Raising a lower bound a few Pauli strings at a time: 6 electrons in 4 orbitals of sulfur trioxide with the three bonds at S each 40° out of plane

Sulfur trioxide (O₃S, SMILES O=S(=O)=O, with its heavy atoms numbered from the left), with the three bonds at S each 40° out of plane. Bond lengths in Å: S–O3 1.42. We keep 6 electrons in 4 atom-centred combinations of RHF/6-31G* orbitals, and freeze the other 34. They are 1 = sp(S), 2 = py(O3), 3 = p(O3), 4 = pz(O3).

Let a_p and b_p remove an up and a down electron from orbital p, and E_pq = a_p†a_q + b_p†b_q. Then H = Σ h_pq E_pq + ½ Σ (pq|rs) (E_pq E_rs − δ_qr E_ps) is defined by these rounded integrals, with h_pq = h_qp and (pq|rs) = (qp|rs) = (rs|pq). Any others are set to zero. That can drop small repulsion integrals, apart from their mean field, which we add to h. With that and the rounding, this H is only a model of the active space. Energies are in millihartree.
h11 = −2636, h22 = −3848, h33 = −3792, h44 = −3670, h12 = 382, h13 = −150, h23 = 67
(11|11) = 615, (11|22) = 415, (11|33) = 383, (11|44) = 380, (22|22) = 832, (22|33) = 706, (22|44) = 705, (33|33) = 763, (33|44) = 679, (44|44) = 752
(12|12) = 15, (13|13) = 14, (14|14) = 11, (23|23) = 51, (24|24) = 47, (34|34) = 41
(11|12) = −40, (11|13) = 35, (11|23) = −8, (22|12) = −7, (22|13) = 18, (22|23) = 6, (33|12) = −2, (33|13) = 14, (33|23) = 2, (44|12) = −2, (44|13) = 13, (44|23) = −4
(12|13) = −7, (13|23) = −4, (14|24) = −5, (24|34) = 6

Number the spin orbitals so that c_p = a_p and c_(p+4) = b_p. The Jordan–Wigner transformation gives each a qubit, with c_j = Z_1⋯Z_(j−1)(X_j + iY_j)/2, so that its occupation is (1 − Z_j)/2. Then H is the average of this sum and its image under the exchange of up and down, j ↔ j + 4:
−10027 + 1170.5 Z1 + 1662.5 Z2 + 1695.5 Z3 + 1579.5 Z4 + 359 Y1Y2 + 359 X1X2 + 59.5 Y2Y3 + 59.5 X2X3 + 200 Z1Z2 + 184.5 Z1Z3 + 184.5 Z1Z4 + 153.75 Z1Z5 + 207.5 Z1Z6 + 191.5 Z1Z7 + 190 Z1Z8 − 9 Y1Y3 − 9 X1X3 + 327.5 Z2Z3 + 329 Z2Z4 + 208 Z2Z6 + 353 Z2Z7 + 352.5 Z2Z8 + 319 Z3Z4 + 190.75 Z3Z7 + 339.5 Z3Z8 + 188 Z4Z8 − 94.5 Y1Z2Y3 − 94.5 X1Z2X3 + 0.5 Z1Y2Y3 + 0.5 Z1X2X3 + 20 Y1Y2Z5 + 20 X1X2Z5 + 4 Z1Y6Y7 + 4 Z1X6X7 − Y1Y2Z3 − 1.5 Y1Y2Z4 + 3.5 Y1Y2Z6 + Y1Y2Z7 + Y1Y2Z8 − X1X2Z3 − 1.5 X1X2Z4 + 3.5 X1X2Z6 + X1X2Z7 + X1X2Z8 − 3 Y2Y3Z6 − 3 X2X3Z6 + 5 Y2Y3Z4 − Y2Y3Z7 + 2 Y2Y3Z8 + 5 X2X3Z4 − X2X3Z7 + 2 X2X3Z8 − 17.5 Y1Z2Y3Z5 − 17.5 X1Z2X3Z5 + 3.75 Y1Y2Y5Y6 + 7.5 Y1Y2X5X6 − 6.5 Y1Z2Y3Z4 − 9 Y1Z2Y3Z6 − 7 Y1Z2Y3Z7 − 6.5 Y1Z2Y3Z8 + 3.75 X1X2X5X6 − 6.5 X1Z2X3Z4 − 9 X1Z2X3Z6 − 7 X1Z2X3Z7 − 6.5 X1Z2X3Z8 + 12.75 Y2Y3Y6Y7 + 25.5 Y2Y3X6X7 + 12.75 X2X3X6X7 + 10.25 Y3Y4Y7Y8 + 20.5 Y3Y4X7X8 + 10.25 X3X4X7X8 − 3.5 Y1Z2Y3Y5Y6 − 3.5 X1Z2X3Y5Y6 − 3.5 Y1Z2Y3X5X6 − 2 Y1Z2Y3Y6Y7 − 2 Y1Z2Y3X6X7 − 3.5 X1Z2X3X5X6 − 2 X1Z2X3Y6Y7 − 2 X1Z2X3X6X7 + 3 Y2Z3Y4Y7Y8 + 3 Y2Z3Y4X7X8 + 3 X2Z3X4Y7Y8 + 3 X2Z3X4X7X8 + 3.5 Y1Z2Y3Y5Z6Y7 + 7 Y1Z2Y3X5Z6X7 + 3.5 X1Z2X3X5Z6X7 + 11.75 Y2Z3Y4Y6Z7Y8 + 23.5 Y2Z3Y4X6Z7X8 + 11.75 X2Z3X4X6Z7X8 − 2.5 Y1Z2Z3Y4Y6Z7Y8 − 2.5 Y1Z2Z3Y4X6Z7X8 − 2.5 X1Z2Z3X4Y6Z7Y8 − 2.5 X1Z2Z3X4X6Z7X8 + 2.75 Y1Z2Z3Y4Y5Z6Z7Y8 + 5.5 Y1Z2Z3Y4X5Z6Z7X8 + 2.75 X1Z2Z3X4X5Z6Z7X8

E₀ is the lowest energy of this finite-basis H for N↑ = 3 up and N↓ = 3 down electrons. ⟨H⟩ is linear in the moments, the expectation values of Pauli strings. As H is real, we can take the state to be real. Then strings with an odd number of Y's have moment zero, and so do those that change N↑ by an odd number. We also average the state over the exchange, so that images have the same moment. Minimizing ⟨H⟩ over all values of the moments that meet a chosen set of necessary conditions is a semidefinite program, and gives a lower bound (the moment or sum-of-squares hierarchy, or bootstrap).

The conditions that we impose are:
- Box bounds: every moment is within ±1.
- The square O†O has ⟨O†O⟩ ≥ 0 for every real combination O of the operators in a chosen basis, so that their moment matrix ⟨A†B⟩ is positive semidefinite. The basis can hold 1 and any string that is quadratic in the fermions: a single Z, or X or Y on each of two qubits with Z's between them, times i if it has one Y. The matrix has two blocks: mixed, for those that change N↑ by one, and same-spin, for the others. A moment enters the program when it first appears in H or in a condition, so a larger basis can bring new unknowns. So we test a candidate on the known part of its matrix, leaving out the operators whose products with it are new moments.
- Sum rules: ⟨(2N↑ − 6)P⟩ = ⟨(2N↓ − 6)P⟩ = 0 for every operator P that the basis can hold, where 2N↑ = 4 − Z1 − Z2 − Z3 − Z4 and 2N↓ = 4 − Z5 − Z6 − Z7 − Z8.

This H is small enough to diagonalize, so we do that first. To make a trial state, we take the main kets of the exact lowest state, and optimize and round their amplitudes. This trial state, which we don't normalize, gives an upper bound. Its kets give the qubits in order, with Z = 1 on 0 and Z = −1 on 1.
ψ = 50|01111011⟩ + 50|10110111⟩ − 45|10111011⟩ − 37|01110111⟩ + 3|11101110⟩ + 3|11011101⟩ − |01111101⟩ − |11010111⟩
Its energy is U ≈ −13189.486. By the gap we mean U minus the lower bound, and by a gain or loss a rise or fall of the lower bound. We also use E₀ to judge our progress and decide when to stop.

We start with these operators in the basis:
Block same-spin: all but iY5X6, Y5Y6, iY5Z6X7, Y5Z6Y7, iY5Z6Z7X8, Y5Z6Z7Y8, X5X6, iX5Y6, X5Z6X7, iX5Z6Y7, X5Z6Z7X8, iX5Z6Z7Y8, iY6X7, Y6Y7, iY6Z7X8, Y6Z7Y8, X6X7, iX6Y7, X6Z7X8, iX6Z7Y8, iY7X8, Y7Y8, X7X8 and iX7Y8
The bound is then −13427.6.

At each step we look for single operators or small groups that would rule out the current minimizer, and shortlist them, mainly by cheap estimates that use ψ. We try each candidate by solving again, and keep the one that raises the bound most per operator. Those that we show or work through are picked afterwards: the winner, and a sample that favours large gains and violations. Choices are made before rounding, and ties or very near ties are broken arbitrarily. Gains, losses and computed bounds follow from the rounded gaps, so a very small gain or loss shows as zero. Moments, matrix entries, weights and other diagnostics are each rounded from unrounded values, so they can disagree in the last digits, or show as zero when small. Numbers are computed in floating point unless they are called proved. Proved bounds are rounded outwards, and the windows between them come from the printed numbers. By the minimizer we mean the optimal moments, taken near their analytic centre if they aren't unique.

In tables, O combines the new operators, and perhaps some already in the basis, so that its square has a negative average at the minimizer.

Step 1. The gap is 238.1. We try 24 candidates, and show 9.
The off-diagonal moments that lower the minimizer's energy most, relative to ψ, are ⟨Y2Y3X6X7⟩ = −1 (−0.03 in ψ; coefficient 25.5 in ⟨H⟩, counting every term with this moment), ⟨Y2Z3Y4X6Z7X8⟩ = −1 (−0.03 in ψ; coefficient 23.5 in ⟨H⟩), ⟨Y3Y4X7X8⟩ = −1 (0.00 in ψ; coefficient 20.5 in ⟨H⟩) and ⟨Y1Y2X5X6⟩ = −1 (0.99 in ψ; coefficient 7.5 in ⟨H⟩).
add | O | ⟨O†O⟩ | in ψ | gain
Y5Y6 | Y5Y6 − Z7 + 0.6 Y1Y2 + 0.6 X1X2 | −3.3 | 1.5 | 29.5
X5X6 | X5X6 − Z7 + 0.6 Y1Y2 + 0.6 X1X2 | −3.3 | 1.5 | 29.5
Y6Y7 | Y1Z2Y3 − X2X3 − Y6Y7 | −2.9 | 1.1 | 39.8
Y6Z7Y8 | Y3Y4 + X3X4 + Y6Z7Y8 | −3.0 | 1.0 | 43.4
X6X7 | Y1Z2Y3 − X2X3 − X6X7 | −2.9 | 1.1 | 39.8
X6Z7X8 | Y3Y4 + X3X4 + X6Z7X8 | −3.0 | 1.0 | 43.4
Y7Y8 | Y3Y4 + X3X4 + Y7Y8 | −3.0 | 1.0 | 36.1
X7X8 | Y3Y4 + X3X4 + X7X8 | −3.0 | 1.0 | 36.1
X1Z2Z3Z4X5, iY2Z3Z4X5, Y2Z3Z4Z5Y6 | X1Z2Z3Z4X5 + iY2Z3Z4X5 − Y2Z3Z4Z5Y6 | −2.9 | 1.1 | 14.1
We keep Y6Z7Y8.

The dual solution is a certificate: it writes ⟨H⟩ as the bound plus nonnegative terms, such as weighted squares. A term's slack is its value in ψ, so the slacks add up to the gap and show where the bound, or ψ, falls short. In a tight certificate, an operator's square can therefore have a large weight only if the operator nearly annihilates ψ. A certificate's split into squares isn't unique, so squares that we quote in different places can come from different splits.

Step 2. The gap is 194.7. We try 25 candidates, and show 7.
Terms with most slack, taking at most one from each block: 26(1 + ⟨Y2Y3X6X7⟩) has 25; 21(1 + ⟨Y3Y4X7X8⟩) has 21.
The minimizer has ⟨Y1Z2Y3Y6Y7⟩ = 1 (−0.04 in ψ; coefficient −2 in ⟨H⟩), ⟨Y2Y3X6X7⟩ = −1 (−0.03 in ψ; coefficient 25.5 in ⟨H⟩) and ⟨Y1Y2Z3⟩ = 0.97. For O = Y1Z2Y3 − X2X3 − Y6Y7,
⟨O†O⟩ = 3 − 2⟨Y1Y2Z3⟩ − 2⟨Y1Z2Y3Y6Y7⟩ + 2⟨Y2Y3X6X7⟩ = 3.00 − 1.94 − 2.00 − 2.00 = −2.94, against 1.1 in ψ.
Adding Y6Y7 would bring in 7 new moments, and constrain ⟨Y2Y3X6X7⟩, ⟨Y2Y3Y6Y7⟩, ⟨Y1Z2Y3Y6Y7⟩ and ⟨X1Z2X3Y6Y7⟩, whose box-bound terms have slack 25 + 12 + 2 + 2 = 41. It gains 39.8.
Other candidates:
add | O | ⟨O†O⟩ | in ψ | gain
Y5Y6 | Y5Y6 − Z7 + 0.6 Y1Y2 + 0.6 X1X2 | −3.2 | 1.5 | 29.3
X5X6 | X5X6 − Z7 + 0.6 Y1Y2 + 0.6 X1X2 | −3.2 | 1.5 | 29.3
X6X7 | Y1Z2Y3 − X2X3 − X6X7 | −2.9 | 1.1 | 39.8
Y7Y8 | Y3Y4 + X3X4 + Y7Y8 | −3.0 | 1.0 | 32.4
X7X8 | Y3Y4 + X3X4 + X7X8 | −3.0 | 1.0 | 32.4
X1Z2Z3Z4X5, iY2Z3Z4X5, Y2Z3Z4Z5Y6 | X1Z2Z3Z4X5 + iY2Z3Z4X5 − Y2Z3Z4Z5Y6 | −2.9 | 1.1 | 14.0
We keep Y6Y7. The new certificate has Y6Y7 in the square of X2X3 − 0.82 iX2Y3 + 0.5 Y2Y3 + 0.17 Y6Y7 + …, with weight 76, and its cross terms with Y6Y7 supply all of the coefficient 25.5 of ⟨Y2Y3X6X7⟩ in ⟨H⟩.

Step 3. The gap is 154.9. We try 24 candidates, and show 9.
(a) The minimizer has ⟨Y1Y2X5X6⟩ = −1 (0.99 in ψ; coefficient 7.5 in ⟨H⟩), ⟨Y1Y2⟩ = −0.96 and ⟨X1X2⟩ = −0.96. For O = Y1Y2 + X5X6 + 1,
⟨O†O⟩ = 3 + 2⟨Y1Y2X5X6⟩ + 2⟨Y1Y2⟩ + 2⟨X1X2⟩ = 3.00 − 2.00 − 1.92 − 1.92 = −2.84, against 1.1 in ψ.
Adding X5X6 would bring in 6 new moments, and constrain ⟨Y1Y2X5X6⟩, ⟨X1X2X5X6⟩, ⟨Y1Z2Y3X5X6⟩ and ⟨X1Z2X3X5X6⟩, whose box-bound terms have slack 15 + 7 + 3 + 3 = 28. It gains 29.3.
(b) The minimizer has ⟨Y3Y4X7X8⟩ = −1 (0.00 in ψ; coefficient 20.5 in ⟨H⟩), ⟨X3X4X7X8⟩ = −1 (0.00 in ψ; coefficient 10.25 in ⟨H⟩) and ⟨Z3Z4⟩ = 0.98. For O = Y3Y4 + X3X4 + X7X8,
⟨O†O⟩ = 3 − 2⟨Z3Z4⟩ + 2⟨Y3Y4X7X8⟩ + 2⟨X3X4X7X8⟩ = 3.00 − 1.96 − 2.00 − 2.00 = −2.96, against 1.0 in ψ.
Adding X7X8 would bring in 7 new moments, and constrain ⟨Y3Y4X7X8⟩, ⟨X3X4X7X8⟩ and ⟨X2Z3X4X7X8⟩, whose box-bound terms have slack 21 + 10 + 3 = 34. It gains 30.6.
Gains from other candidates: Y5Y6 → 29.3; Y5Z6Y7 → 17.9; X5Z6X7 → 19.3; iY6X7 → 1.2; X6X7 → 16.9; X6Z7X8 → 22.7; X1Z2Z3Z4X5, iX1Z2Z3Z4Z5Y6 and iY2Z3Z4X5 → 13.8.
We keep X7X8.

Step 4. The gap is 124.3. We try 25 candidates, and show 8.
Terms with most slack: 7.5(1 + ⟨Y1Y2X5X6⟩) has 15; 13(1 + ⟨X2X3X6X7⟩) has 12.
Off the diagonal, the energy is lowered most by ⟨Y1Y2X5X6⟩ = −1 (0.99 in ψ; coefficient 7.5 in ⟨H⟩), ⟨X2X3X6X7⟩ = −1 (−0.03 in ψ; coefficient 12.75 in ⟨H⟩) and ⟨X2Z3X4X6Z7X8⟩ = −1 (−0.03 in ψ; coefficient 11.75 in ⟨H⟩).
The minimizer has ⟨Y1Z2Z3Y4X6Z7X8⟩ = 1 (−0.04 in ψ; coefficient −2.5 in ⟨H⟩), ⟨Y1Z2Z3Y4Y5Z6Z7Y8⟩ = −1 (−0.03 in ψ; coefficient 2.75 in ⟨H⟩), ⟨X2Z3X4X6Z7X8⟩ = −1 (−0.03 in ψ; coefficient 11.75 in ⟨H⟩) and ⟨Y1Y2Z4⟩ = 0.96. For O = Y1Z2Z3Y4 − X2Z3X4 + Y5Z6Z7Y8 − X6Z7X8,
⟨O†O⟩ = 4 − 4⟨Y1Y2Z4⟩ + 2⟨Y1Z2Z3Y4Y5Z6Z7Y8⟩ − 4⟨Y1Z2Z3Y4X6Z7X8⟩ + 2⟨X2Z3X4X6Z7X8⟩ = 4.00 − 3.84 − 2.00 − 4.00 − 2.00 = −7.84, against 0.13 in ψ.
Adding Y5Z6Z7Y8 and X6Z7X8 would bring in 11 new moments, and constrain ⟨X2Z3X4X6Z7X8⟩, ⟨Y1Z2Z3Y4X5Z6Z7X8⟩, ⟨X2Z3X4Y7Y8⟩, ⟨Y1Z2Z3Y4Y5Z6Z7Y8⟩ and 2 more, whose box-bound terms have slack 11 + 5 + 3 + 3 + 5 = 27. They gain 28.5, and separately they gain 9.4 and 19.9.
Other candidates:
add | O | ⟨O†O⟩ | in ψ | gain
Y5Y6 | Y5Y6 + 0.6 Y1Y2 + 0.6 X1X2 + 1 | −3.2 | 1.5 | 29.1
Y5Z6Y7 | Y1Z2Y3 − X2X3 + Y5Z6Y7 | −2.9 | 1.1 | 17.6
Y5Z6Z7Y8 | Y1Z2Z3Y4 − X2Z3X4 + Y5Z6Z7Y8 | −2.9 | 1.1 | 9.4
X5X6 | X5X6 + 0.6 Y1Y2 + 0.6 X1X2 + 1 | −3.2 | 1.5 | 29.1
X5Z6Z7X8 | Y1Z2Z3Y4 − X2Z3X4 + X5Z6Z7X8 | −2.9 | 1.1 | 11.1
Y7Y8 | Y7Y8 + 0.6 X2Z3X4 + 0.6 Y3Y4 + 0.6 X7X8 | −1.6 | 0.90 | 16.1
X1Z2Z3Z4X5, iX1Z2Z3Z4Z5Y6, iY2Z3Z4X5 | X1Z2Z3Z4X5 + iX1Z2Z3Z4Z5Y6 + iY2Z3Z4X5 | −2.8 | 1.1 | 13.6
We keep Y5Y6. To see why Y5Y6 and the constant go together, note that Y5Y6|10111011⟩ = |10110111⟩. These kets have amplitudes −45 and 50 in ψ, so they cancel in Y5Y6 + 0.9. Its square averages to 0.056 in ψ, against 1.0 for Y5Y6 alone. The new certificate has Y5Y6 in the square of Z1 − 0.59 iX1Y2 + 0.4 Y5Y6 + 0.27 X1X2 + 0.91 + …, with weight 36, and its cross terms with Y5Y6 supply all of the coefficient 7.5 of ⟨Y1Y2X5X6⟩ in ⟨H⟩.

Step 5. The gap is 95.2. We try 23 candidates, and show 8.
The minimizer has ⟨Y3Y4Y7Y8⟩ = −1 (0.00 in ψ; coefficient 10.25 in ⟨H⟩), ⟨X2Z3X4Y7Y8⟩ = −1 (0.00 in ψ; coefficient 3 in ⟨H⟩), ⟨Z3Z4⟩ = 0.97, ⟨X2X3Z4⟩ = 0.00, ⟨Y3Y4X7X8⟩ = −0.13 and ⟨X2Z3X4X7X8⟩ = −0.01. For O = Y7Y8 + 0.6 X2Z3X4 + 0.6 Y3Y4 + 0.6 X7X8,
⟨O†O⟩ = 2.08 + 1.2⟨X2Z3X4Y7Y8⟩ + 1.2⟨Y3Y4Y7Y8⟩ − 1.2⟨Z3Z4⟩ + 0.72⟨X2X3Z4⟩ + 0.72⟨X2Z3X4X7X8⟩ + 0.72⟨Y3Y4X7X8⟩ = 2.08 (diagonal) − 3.66 (cross terms) = −1.58, against 0.90 in ψ.
Adding Y7Y8 would bring in 6 new moments, and constrain ⟨Y3Y4Y7Y8⟩ and ⟨X2Z3X4Y7Y8⟩, whose box-bound terms have slack 10 + 3 = 13. It gains 16.3.
Other candidates:
add | O | ⟨O†O⟩ | in ψ | gain
Y5Z6Y7, X6X7 | Y1Z2Y3 − X2X3 + Y5Z6Y7 − X6X7 | −7.8 | 0.13 | 30.9
X5X6 | X1X2 + X5X6 + 1 | −2.8 | 1.1 | 13.9
X5Z6X7 | Y1Z2Y3 − X2X3 + X5Z6X7 | −2.9 | 1.1 | 15.9
X5Z6Z7X8 | Y1Z2Z3Y4 − X2Z3X4 + X5Z6Z7X8 | −2.9 | 1.1 | 11.0
iX5Z6Z7Y8 | Y2Z3Y4 + Y6Z7Y8 − 0.9 X1Z2Z3X4 − 0.9 iX5Z6Z7Y8 | −0.12 | 0.11 | 0.8
X6Z7X8 | Y1Z2Z3Y4 − X2Z3X4 − X6Z7X8 | −2.9 | 1.1 | 19.9
X1Z2Z3Z4Z5X6, Y2Z3Z4Y5, iY2Z3Z4Z5X6 | X1Z2Z3Z4Z5X6 − Y2Z3Z4Y5 + iY2Z3Z4Z5X6 | −2.8 | 1.1 | 6.7
We keep X6Z7X8.

Step 6. The gap is 75.3. We try 24 candidates, and show 8.
Terms with most slack: 13(1 + ⟨X2X3X6X7⟩) has 12; 10(1 + ⟨Y3Y4Y7Y8⟩) has 10; 3.8(1 + ⟨X1X2X5X6⟩) has 7.
Off the diagonal, the energy is lowered most by ⟨X2X3X6X7⟩ = −1 (−0.03 in ψ; coefficient 12.75 in ⟨H⟩), ⟨Y3Y4Y7Y8⟩ = −1 (0.00 in ψ; coefficient 10.25 in ⟨H⟩) and ⟨X1X2X5X6⟩ = −1 (0.99 in ψ; coefficient 3.75 in ⟨H⟩).
The minimizer has ⟨Y1Z2Z3Y4X5Z6Z7X8⟩ = −1 (−0.03 in ψ; coefficient 5.5 in ⟨H⟩), ⟨Y1Z2Z3Y4Y5Z6Z7Y8⟩ = −1 (−0.03 in ψ; coefficient 2.75 in ⟨H⟩), ⟨X1Z2Z3X4X5Z6Z7X8⟩ = −1 (−0.03 in ψ; coefficient 2.75 in ⟨H⟩) and ⟨Z1Z4⟩ = 0.07. For O = Y1Z2Z3Y4 + X1Z2Z3X4 + Y5Z6Z7Y8 + X5Z6Z7X8,
⟨O†O⟩ = 4 − 4⟨Z1Z4⟩ + 2⟨Y1Z2Z3Y4Y5Z6Z7Y8⟩ + 4⟨Y1Z2Z3Y4X5Z6Z7X8⟩ + 2⟨X1Z2Z3X4X5Z6Z7X8⟩ = 4.00 − 0.28 − 2.00 − 4.00 − 2.00 = −4.28, against 3.5 in ψ.
Adding Y5Z6Z7Y8 and X5Z6Z7X8 would bring in 10 new moments, and constrain ⟨Y1Z2Z3Y4X5Z6Z7X8⟩, ⟨Y1Z2Z3Y4Y5Z6Z7Y8⟩ and ⟨X1Z2Z3X4X5Z6Z7X8⟩, whose box-bound terms have slack 5 + 3 + 3 = 11. They gain 11.2, and separately they gain 8.5 and 8.5.
Other candidates:
add | O | ⟨O†O⟩ | in ψ | gain
X5X6 | X1X2 + X5X6 + 1 | −2.8 | 1.1 | 13.9
X5Z6X7 | Y1Z2Y3 − X2X3 + X5Z6X7 | −2.9 | 1.1 | 15.9
X6X7 | Y1Z2Y3 − X2X3 − X6X7 | −2.9 | 1.1 | 16.9
iX6Z7Y8 | X6Z7X8 − iX6Z7Y8 + 0.8 Y2Z3Y4 − 0.7 X1Z2Z3X4 | −0.092 | 0.041 | 0.1
Y7Y8 | Y3Y4 + 0.8 Y7Y8 + 0.7 X3X4 | −1.0 | 0.74 | 13.3
iX1Z2Z3Z4Y5, X1Z2Z3Z4Z5X6, iY2Z3Z4Z5X6 | iX1Z2Z3Z4Y5 + X1Z2Z3Z4Z5X6 + iY2Z3Z4Z5X6 | −2.8 | 1.1 | 6.8
iX1Z2Z3Z4Y5, Y2Z3Z4Y5, iY2Z3Z4Z5X6 | iX1Z2Z3Z4Y5 − Y2Z3Z4Y5 + iY2Z3Z4Z5X6 | −2.8 | 1.1 | 6.8
We keep X6X7.

Step 7. The gap is 58.4. We try 23 candidates, and show 10.
(a) The minimizer has ⟨X1X2X5X6⟩ = −1 (0.99 in ψ; coefficient 3.75 in ⟨H⟩) and ⟨X1X2⟩ = −0.95. For O = X1X2 + X5X6 + 1,
⟨O†O⟩ = 3 + 2⟨X1X2X5X6⟩ + 4⟨X1X2⟩ = 3.00 − 2.00 − 3.80 = −2.80, against 1.1 in ψ.
Adding X5X6 would bring in the new moments ⟨Y1Z2Z3Y4X5X6⟩, ⟨X1Z2Z3X4X5X6⟩ and ⟨X1X2Y7Y8⟩, and constrain ⟨X1X2X5X6⟩, ⟨Y1Z2Y3X5X6⟩ and ⟨X1Z2X3X5X6⟩, whose box-bound terms have slack 7 + 3 + 3 = 13. It gains 14.0.
(b) For O = X1Z2Z3Z4Z5X6 − Y2Z3Z4Y5 + iY2Z3Z4Z5X6,
⟨O†O⟩ = 3 + 2⟨X1X2X5X6⟩ + 4⟨X1X2⟩ = 3.00 − 2.00 − 3.80 = −2.80, against 1.1 in ψ.
Adding X1Z2Z3Z4Z5X6, Y2Z3Z4Y5 and iY2Z3Z4Z5X6 would constrain ⟨X1X2X5X6⟩, whose box-bound term has slack 7. They gain 6.8.
Gains from other candidates: X5Z6X7 → 14.0; Y5Z6Y7 → 14.0; iY5Z6Z7X8 → 0.1; iX5Z6Z7Y8 → 0.1; iX6Z7Y8 → 0.2; iY7X8 → 2.9; Y7Y8 → 13.3; iX7Y8 → 2.8.
We keep X5Z6X7. Note that X5Z6X7|10111011⟩ = −Y6Y7|10110111⟩. These kets have amplitudes −45 and 50 in ψ, so they cancel in X5Z6X7 − 0.9 Y6Y7. Its square averages to 0.056 in ψ, against 1.0 for X5Z6X7 alone. The new certificate has X5Z6X7 in the square of X2X3 − 0.69 iX2Y3 + 0.63 Y6Y7 − 0.59 X5Z6X7 − 0.53 Y1Z2Y3 + …, with weight 11, and its cross terms with X5Z6X7 supply all of the coefficient 7 of ⟨Y1Z2Y3X5Z6X7⟩ in ⟨H⟩.

Step 8. The gap is 44.4. We try 22 candidates, and show 9.
(a) The minimizer has ⟨Y3Y4Y7Y8⟩ = −1 (0.00 in ψ; coefficient 10.25 in ⟨H⟩), ⟨Z3Z4⟩ = 0.96 and ⟨Y3Y4X7X8⟩ = −0.13. For O = Y3Y4 + 0.8 Y7Y8 + 0.7 X3X4,
⟨O†O⟩ = 2.13 + 1.6⟨Y3Y4Y7Y8⟩ − 1.4⟨Z3Z4⟩ + 1.12⟨Y3Y4X7X8⟩ = 2.13 − 1.60 − 1.34 − 0.15 = −0.96, against 0.74 in ψ.
Adding Y7Y8 would bring in 4 new moments, and constrain ⟨Y3Y4Y7Y8⟩, whose box-bound term has slack 10.3. It gains 13.4.
(b) The minimizer has ⟨X1X2X5X6⟩ = −1 (0.99 in ψ; coefficient 3.75 in ⟨H⟩) and ⟨X1X2⟩ = −0.95. For O = X1X2 + X5X6 + 1,
⟨O†O⟩ = 3 + 2⟨X1X2X5X6⟩ + 4⟨X1X2⟩ = 3.00 − 2.00 − 3.80 = −2.80, against 1.1 in ψ.
Adding X5X6 would bring in the new moments ⟨Y1Z2Z3Y4X5X6⟩, ⟨X1Z2Z3X4X5X6⟩ and ⟨X1X2Y7Y8⟩, and constrain ⟨X1X2X5X6⟩ and ⟨Y1Z2Y3X5X6⟩, whose box-bound terms have slack 7.5 + 3.5 = 11.0. It gains 10.5.
Gains from other candidates: Y5Z6Z7Y8 and X5Z6Z7X8 → 11.2; X5Z6Z7X8 → 8.6; iY6Z7X8 → 0.2; iX6Z7Y8 → 0.2; iX1Z2Z3Z4Y5, X1Z2Z3Z4Z5X6 and Y2Z3Z4Y5 → 6.8; iX1Z2Z3Z4Y5, X1Z2Z3Z4Z5X6 and iY2Z3Z4Z5X6 → 6.8; X1Z2Z3Z4Z5X6, Y2Z3Z4Y5 and iY2Z3Z4Z5X6 → 6.8.
We keep Y7Y8. Note that Y7Y8|01111011⟩ = −X7X8|01111011⟩. So this ket of ψ is annihilated by Y7Y8 + X7X8. Its square averages to 0.009 in ψ, against 1.0 for Y7Y8 alone. The new certificate has Y7Y8 in the square of Y3Y4 + X3X4 + Y7Y8 + X7X8 + …, with weight 5.1, and its cross terms with Y7Y8 supply all of the coefficient 10.25 of ⟨Y3Y4Y7Y8⟩ in ⟨H⟩.

Step 9. The gap is 31.0. We try 19 candidates, and show 7.
Terms with most slack: 3.8(1 + ⟨X1X2X5X6⟩) has 7; 5.5(1 + ⟨Y1Z2Z3Y4X5Z6Z7X8⟩) has 5.
Off the diagonal, the energy is lowered most by ⟨X1X2X5X6⟩ = −1 (0.99 in ψ; coefficient 3.75 in ⟨H⟩), ⟨Y1Z2Z3Y4X5Z6Z7X8⟩ = −1 (−0.03 in ψ; coefficient 5.5 in ⟨H⟩) and ⟨Y1Z2Y3X5X6⟩ = 1 (0.01 in ψ; coefficient −3.5 in ⟨H⟩).
add | O | ⟨O†O⟩ | in ψ | gain
Y5Z6Y7 | Y5Z6Y7 + 0.6 Y1Z2Y3 − 0.6 X1X2 − 0.5 X6X7 | −1.3 | 1.0 | 7.0
Y5Z6Z7Y8 | Y5Z6Z7Y8 + 0.6 Y1Z2Z3Y4 + 0.6 X1Z2Z3X4 − 0.6 X6Z7X8 | −1.5 | 0.84 | 8.6
X5X6 | X1X2 + X5X6 + 1 | −2.8 | 1.1 | 10.5
X5Z6Z7X8 | X5Z6Z7X8 + 0.6 Y1Z2Z3Y4 + 0.6 X1Z2Z3X4 − 0.6 Y6Z7Y8 | −1.5 | 0.84 | 8.6
iX5Z6Z7Y8 | Y6Z7Y8 − 0.9 iX5Z6Z7Y8 − 0.7 Y1Z2Z3Y4 − 0.7 X1Z2Z3X4 + 0.7 Y2Z3Y4 + 0.7 X2Z3X4 | −0.14 | 0.12 | 0.0
iX6Z7Y8 | X6Z7X8 − iX6Z7Y8 + 0.8 Y2Z3Y4 − 0.7 X1Z2Z3X4 | −0.091 | 0.041 | 0.1
iX1Z2Z3Z4Y5, Y2Z3Z4Y5, iY2Z3Z4Z5X6 | iX1Z2Z3Z4Y5 − Y2Z3Z4Y5 + iY2Z3Z4Z5X6 | −2.8 | 1.1 | 6.9
We keep X5X6. The new certificate has X5X6 in the square of Z1 + 0.58 Z5 + 0.27 X5X6 + 1.15 + …, with weight 26.

Step 10. The gap is 20.49. We try 18 candidates, and show 9.
Terms with most slack: 5.5(1 + ⟨Y1Z2Z3Y4X5Z6Z7X8⟩) has 5; 3.5(1 + ⟨Y1Z2Y3Y5Z6Y7⟩) has 3.4; 2.8(1 + ⟨Y1Z2Z3Y4Y5Z6Z7Y8⟩) has 2.7.
Off the diagonal, the energy is lowered most by ⟨Y1Z2Z3Y4X5Z6Z7X8⟩ = −1 (−0.03 in ψ; coefficient 5.5 in ⟨H⟩), ⟨Y1Z2Y3Y5Z6Y7⟩ = −1 (−0.03 in ψ; coefficient 3.5 in ⟨H⟩) and ⟨Y1Z2Z3Y4Y5Z6Z7Y8⟩ = −1 (−0.03 in ψ; coefficient 2.75 in ⟨H⟩).
add | O | ⟨O†O⟩ | in ψ | gain
X5Z6Z7X8 | X5Z6Z7X8 + 0.6 Y1Z2Z3Y4 + 0.6 X1Z2Z3X4 − 0.6 Y6Z7Y8 | −1.5 | 0.84 | 8.58
Y5Z6Z7Y8 | Y5Z6Z7Y8 + 0.6 Y1Z2Z3Y4 + 0.6 X1Z2Z3X4 − 0.6 X6Z7X8 | −1.5 | 0.84 | 8.58
Y5Z6Z7Y8, X5Z6Z7X8 | Y1Z2Z3Y4 + X1Z2Z3X4 + Y5Z6Z7Y8 + X5Z6Z7X8 | −4.3 | 3.5 | 11.25
iX5Z6Z7Y8 | Y6Z7Y8 − 0.9 iX5Z6Z7Y8 − 0.7 Y1Z2Z3Y4 − 0.7 X1Z2Z3X4 + 0.7 Y2Z3Y4 + 0.7 X2Z3X4 | −0.14 | 0.12 | 0.04
iX6Z7Y8 | X6Z7X8 − iX6Z7Y8 + 0.8 Y2Z3Y4 − 0.7 X1Z2Z3X4 | −0.092 | 0.041 | 0.08
iY1Z2Z3Z4X5, Y3Z4Z5Z6Y7, iX3Z4Z5Z6Y7 | iX3Z4Z5Z6Y7 + 0.7 iY1Z2Z3Z4X5 + 0.7 Y3Z4Z5Z6Y7 | −0.81 | 0.55 | 2.98
X1Z2Z3Z4X5, iY4Z5Z6Z7X8, Y4Z5Z6Z7Y8 | Y4Z5Z6Z7Y8 − 0.7 X1Z2Z3Z4X5 + 0.7 iY4Z5Z6Z7X8 | −0.80 | 0.55 | 4.48
X1Z2Z3Z4X5, Y4Z5Z6Z7Y8, iX4Z5Z6Z7Y8 | Y4Z5Z6Z7Y8 − 0.7 X1Z2Z3Z4X5 + 0.7 iX4Z5Z6Z7Y8 | −0.80 | 0.55 | 4.48
X1Z2Z3Z4Z5Z6Z7X8, iX1Z2Z3Z4Z5Z6Z7Y8, iY4X5 | iX1Z2Z3Z4Z5Z6Z7Y8 − 0.7 X1Z2Z3Z4Z5Z6Z7X8 + 0.7 iY4X5 | −0.80 | 0.55 | 4.48
We keep X5Z6Z7X8. Note that X5Z6Z7X8|10111011⟩ = −Y6Z7Y8|10110111⟩. These kets have amplitudes −45 and 50 in ψ, so they cancel in X5Z6Z7X8 − 0.9 Y6Z7Y8. Its square averages to 0.056 in ψ, against 1.0 for X5Z6Z7X8 alone. The new certificate has X5Z6Z7X8 in the square of X2Z3X4 + 0.7 Y6Z7Y8 − 0.63 X5Z6Z7X8 − 0.44 Y1Z2Z3Y4 + …, with weight 10, and its cross terms with X5Z6Z7X8 supply all of the coefficient 5.5 of ⟨Y1Z2Z3Y4X5Z6Z7X8⟩ in ⟨H⟩.

Step 11. The gap is 11.91. We try 19 candidates, and show 5.
Off the diagonal, the energy is lowered most by ⟨Y1Z2Y3Y5Z6Y7⟩ = −1 (−0.03 in ψ; coefficient 3.5 in ⟨H⟩), ⟨Y1Z2Z3Y4Y5Z6Z7Y8⟩ = −1 (−0.03 in ψ; coefficient 2.75 in ⟨H⟩) and ⟨Y2Z3Y4X6Z7X8⟩ = −0.11 (−0.03 in ψ; coefficient 23.5 in ⟨H⟩).
add | O | ⟨O†O⟩ | in ψ | gain
Y5Z6Y7 | Y1Z2Y3 + 0.7 iY1Z2X3 + 0.7 Y5Z6Y7 | −0.80 | 0.55 | 3.46
Y5Z6Z7Y8 | Y1Z2Z3Y4 + 0.7 iY1Z2Z3X4 + 0.7 Y5Z6Z7Y8 | −0.79 | 0.55 | 2.67
iY1Z2Z3Z4X5, Y3Z4Z5Z6Y7, iX3Z4Z5Z6Y7 | iX3Z4Z5Z6Y7 + 0.7 iY1Z2Z3Z4X5 + 0.7 Y3Z4Z5Z6Y7 | −0.80 | 0.55 | 2.97
iY1Z2Z3Z4X5, X3Z4Z5Z6X7, iX3Z4Z5Z6Y7 | iX3Z4Z5Z6Y7 + 0.7 iY1Z2Z3Z4X5 − 0.7 X3Z4Z5Z6X7 | −0.80 | 0.55 | 2.97
Y1Z2Z3Z4Z5Z6Y7, iY3Z4X5, X3Z4X5 | X3Z4X5 − 0.7 Y1Z2Z3Z4Z5Z6Y7 − 0.7 iY3Z4X5 | −0.80 | 0.55 | 2.97
We keep Y5Z6Y7. Note that Y5Z6Y7|10111011⟩ = −X6X7|10110111⟩. These kets have amplitudes −45 and 50 in ψ, so they cancel in Y5Z6Y7 − 0.9 X6X7. Its square averages to 0.056 in ψ, against 1.0 for Y5Z6Y7 alone. The new certificate has Y5Z6Y7 in the square of Y2Y3 + X2X3 − 0.82 Y1Z2Y3 − 0.82 Y5Z6Y7 + 0.8 X6X7 + …, with weight 2.6, and its cross terms with Y5Z6Y7 supply all of the coefficient 3.5 of ⟨Y1Z2Y3Y5Z6Y7⟩ in ⟨H⟩.

Step 12. The gap is 8.45. We try 13 candidates, and show 5.
(a) The minimizer has ⟨Y1Z2Z3Y4Y5Z6Z7Y8⟩ = −1 (−0.03 in ψ; coefficient 2.75 in ⟨H⟩) and ⟨Z4⟩ = −0.98. For O = Y1Z2Z3Z4Z5Z6Z7Y8 + 0.7 iY1Z2Z3Z4Z5Z6Z7X8 − 0.7 X4X5,
⟨O†O⟩ = 1.98 + 1.4⟨Z4⟩ + 1.4⟨Y1Z2Z3Y4Y5Z6Z7Y8⟩ = 1.98 − 1.37 − 1.40 = −0.79, against 0.55 in ψ.
Adding iY1Z2Z3Z4Z5Z6Z7X8, Y1Z2Z3Z4Z5Z6Z7Y8 and X4X5 gains 2.21.
(b) For O = Y1Z2Z3Y4 + 0.7 iY1Z2Z3X4 + 0.7 Y5Z6Z7Y8,
⟨O†O⟩ = 1.98 + 1.4⟨Z4⟩ + 1.4⟨Y1Z2Z3Y4Y5Z6Z7Y8⟩ = 1.98 − 1.37 − 1.40 = −0.79, against 0.55 in ψ.
Adding Y5Z6Z7Y8 gains 2.68.
Gains from other candidates: iY1Z2Z3Z4X5, Y4Z5Z6Z7Y8 and iX4Z5Z6Z7Y8 → 2.21; Y1Z2Z3Z4Z5Z6Z7Y8, iY4X5 and X4X5 → 2.21; Y1Z2Z3Z4Z5Z6Z7Y8, X4X5 and iX4Z5Y6 → 1.92.
We keep Y5Z6Z7Y8. The new certificate has Y5Z6Z7Y8 in the square of Y2Z3Y4 + X2Z3X4 + 0.8 Y6Z7Y8 − 0.78 Y5Z6Z7Y8 − 0.64 Y1Z2Z3Y4 + …, with weight 2.7, and its cross terms with Y5Z6Z7Y8 supply all of the coefficient 2.75 of ⟨Y1Z2Z3Y4Y5Z6Z7Y8⟩ in ⟨H⟩.

Step 13. The gap is 5.77.
Terms with most slack: the square of Z1 + 0.58 iY1X2 − 0.58 iX1Y2 + 0.63 + … with weight 81 has 1.6.
Off the diagonal, the energy is lowered most by ⟨Y2Z3Y4X6Z7X8⟩ = −0.11 (−0.03 in ψ; coefficient 23.5 in ⟨H⟩), ⟨Y2Y3X6X7⟩ = −0.09 (−0.03 in ψ; coefficient 25.5 in ⟨H⟩), ⟨Y1Y2X5X6⟩ = 0.84 (0.99 in ψ; coefficient 7.5 in ⟨H⟩) and ⟨Y2Z3Y4Y6Z7Y8⟩ = −0.11 (−0.03 in ψ; coefficient 11.75 in ⟨H⟩).
We find no single operator or small group that rules out the minimizer.
A larger group can help where its members can't. So when progress is slow, we may also add many of a block's operators at once, and repeatedly drop those that the certificate needs least. Of the groups along the way that are small enough for one step (never over 14) and keep over 15% of the gain that the pruning starts with, we take the one that gains most per operator. Blocks that lack fewer than four operators are left out. A dash means that the operators added gain too little to be worth pruning, or that pruning left no such group. In block mixed the pruning starts from only 40 of the missing operators.
block | missing operators | gain from all | group left by pruning | its gain | per operator
same-spin | 12 | 0.00 | – | – | –
mixed | 64 | 5.71 | iY1Z2Z3Z4X5, Y1Z2Z3Z4Y5, iY1Z2Z3Z4Z5X6, Y1Z2Z3Z4Z5Y6, iY1Z2Z3Z4Z5Z6X7, Y1Z2Z3Z4Z5Z6Y7, iY1Z2Z3Z4Z5Z6Z7X8, Y1Z2Z3Z4Z5Z6Z7Y8, X1Z2Z3Z4X5, iX1Z2Z3Z4Y5, X2Z3Z4Z5Z6X7, iX2Z3Z4Z5Z6Y7, X2Z3Z4Z5Z6Z7X8, iX2Z3Z4Z5Z6Z7Y8 | 1.87 | 0.13
We keep iY1Z2Z3Z4X5, Y1Z2Z3Z4Y5, iY1Z2Z3Z4Z5X6, Y1Z2Z3Z4Z5Y6, iY1Z2Z3Z4Z5Z6X7, Y1Z2Z3Z4Z5Z6Y7, iY1Z2Z3Z4Z5Z6Z7X8, Y1Z2Z3Z4Z5Z6Z7Y8, X1Z2Z3Z4X5, iX1Z2Z3Z4Y5, X2Z3Z4Z5Z6X7, iX2Z3Z4Z5Z6Y7, X2Z3Z4Z5Z6Z7X8 and iX2Z3Z4Z5Z6Z7Y8.

With 26 operators added, the bound is −13193.39 and the gap is 3.90. We stop here to keep the program small.

Gains from completing one block: same-spin → 0.03; mixed → 3.84.
Putting every allowed operator into the basis would leave a gap of 0.062.

A cheaper search takes the candidate with the highest score per operator at each step, without trying the others. Let −v be the lowest eigenvalue that the candidate's block would have at the minimizer, and s the average in ψ of that eigenvector's square. From the same start, each score picks up to 26 operators, and stops sooner if it finds no candidate that fits. These are its picks, and the gap after each:
By the violation v: Y5Y6 → 208.6; Y6Z7Y8 → 165.4; X5X6 → 151.3; X6Z7X8 → 128.5; Y5Z6Y7 → 114.3; X6X7 → 76.2; X5Z6Z7X8 → 67.5; Y7Y8 and X7X8 → 26.91; X5Z6X7 → 20.46; Y6Y7 → 8.45; Y5Z6Z7Y8 → 5.77.
By the relative violation v/(v + s): Y5Y6 → 208.6; X5X6 → 194.4; Y6Z7Y8 → 151.3; X5Z6Z7X8 → 140.1; X6Z7X8 → 119.8; Y5Z6Z7Y8 → 117.1; Y6Y7 → 77.4; X5Z6X7 → 64.8; Y7Y8 → 37.7; X7X8 → 24.24; Y5Z6Y7 → 17.80; X6X7 → 5.77.
By their product v²/(v + s): Y5Y6 → 208.6; X5X6 → 194.4; Y6Z7Y8 → 151.3; X6Z7X8 → 128.5; Y5Z6Y7 and X6X7 → 76.2; Y7Y8 and X7X8 → 35.5; X5Z6X7 and Y6Y7 → 17.04; Y5Z6Z7Y8 → 8.45; X5Z6Z7X8 → 5.77.
The search above, which also added many operators at once and pruned them, left 3.90 after 26 operators.

The sum-of-squares certificate for the conditions that we chose, rounded to rational numbers and verified in exact arithmetic, proves E₀ ≥ −13193.39. These are some of its main squares:
weight | operator | slack
197 | X3X4 − 0.98 iY3X4 − 0.97 iX3Y4 − 0.95 Y3Y4 + … | 0.01
120 | iY1Z2Z3Z4X5 + Y1Z2Z3Z4Y5 − 0.89 iY1Z2Z3Z4Z5X6 − 0.89 Y1Z2Z3Z4Z5Y6 + … | 0.14
108 | iX1Y2 + 0.6 Y1Y2 + 0.53 Z2 − 0.48 Z1 + … | 0.61
92 | Y2Y3 + 0.95 iY2X3 − 0.6 iX1Z2Y3 + 0.55 X1Z2X3 + … | 0.58
70 | X2Z3X4 − 0.92 iX2Z3Y4 + 0.6 iY1Z2Z3X4 + 0.52 Y1Z2Z3Y4 + … | 0.81
12 | iY1Z2Z3Z4Z5Z6Z7X8 + Y1Z2Z3Z4Z5Z6Z7Y8 + X2Z3Z4Z5Z6Z7X8 − iX2Z3Z4Z5Z6Z7Y8 | 0.10

With the trial state, we have proved −13193.39 ≤ E₀ ≤ −13189.48, a window of 3.91. Our earlier diagonalization gave E₀ ≈ −13189.55, so the lower bound is off by 3.84 and the upper by 0.07.